Temple's inequality by Wick ordering in two dimensions

A particle in two dimensions has H = −∇² + V with V = x⁴ + y⁴/4 − x²y/5 + x² + xy/2 + y² (ħ²/2m = 1). E₀ is its lowest energy. Enclose E₀ from the mean and variance of H in a Gaussian.

Bounds are rounded outwards (lower ones down, upper ones up), and energy variances are rounded up. Gaps and percentages come from the rounded numbers as printed.

The ground state is unchanged by every reversal of coordinates that keeps V; let E₁ be the next such level. With V₀ = 25x²/16 + 25y²/16,
  V − V₀ = (x² − y²/8 − y/10 − 9/32)² + (15/64)(y² − 4y/75 − 97/60)² + (1/4)(xy + 1)² + (343/3000)(y − 145/343)² − 330/343
V₀'s first such excited state is the one that grows as x times its Gaussian, at 5/4 + 5/4 + 5/2 = 5, so E₁ ≥ 5 − 330/343 > 4 = ρ. If E₁ ≥ ρ, then (H − E₀)(H − ρ) ≥ 0, so a state of mean energy η < ρ and variance σ² gives Temple's bounds η − σ²/(ρ − η) ≤ E₀ ≤ η.

If a Gaussian φ² gives x the variance α, the Wick powers :x²: = x² − α, :x³: = x³ − 3αx and :x⁴: = x⁴ − 6αx² + 3α² are orthogonal, with ⟨(:xⁿ:)²⟩ = n!αⁿ. Mixed powers are their products. In them, the constant term of Hφ/φ is η and the rest gives σ².

Take φ = e^(−x² − y²/2), with variances (1/4, 1/2). Then
  Hφ/φ = x⁴ + y⁴/4 − x²y/5 − 3x² + xy/2 + 3
    = :x⁴: + (1/4):y⁴: − (1/5):x²y: − (3/2):x²: + (1/2):xy: + (3/4):y²: − (1/20):y: + 21/8
  σ² = (3/32) + (1/4)²(3/2) + (1/5)²(1/16) + (3/2)²(1/8) + (1/2)²(1/8) + (3/4)²(1/2) + (1/20)²(1/2) ≤ 0.785
with 36% of that from :x²:. So η = 21/8 and E₀ ≥ 21/8 − 0.785/(4 − 21/8) = 4519/2200 > 2.054.

Take φ = e^(−7x²/8 − 5y²/8), with variances (2/7, 2/5). Then
  Hφ/φ = x⁴ + y⁴/4 − x²y/5 − 33x²/16 + xy/2 − 9y²/16 + 3
    = :x⁴: + (1/4):y⁴: − (1/5):x²y: − (39/112):x²: + (1/2):xy: + (3/80):y²: − (2/35):y: + 6249/2450
  σ² = (384/2401) + (1/4)²(384/625) + (1/5)²(16/245) + (39/112)²(8/49) + (1/2)²(4/35) + (3/80)²(8/25) + (2/35)²(2/5) ≤ 0.252
with 63% of that from :x⁴:. So η = 6249/2450 and E₀ ≥ 6249/2450 − 0.252/(4 − 6249/2450) > 2.376.

So 2.376 ≤ E₀ ≤ 2.551, a gap of 6.9% of the zero-point energy. Numerically (uncertified) E₀ ≈ 2.5280. On the same scale the lower bounds 2.054 and 2.376 miss it by 19% and 6.0%, and the upper bounds 2.625 and 2.551 by 3.8% and 0.91%.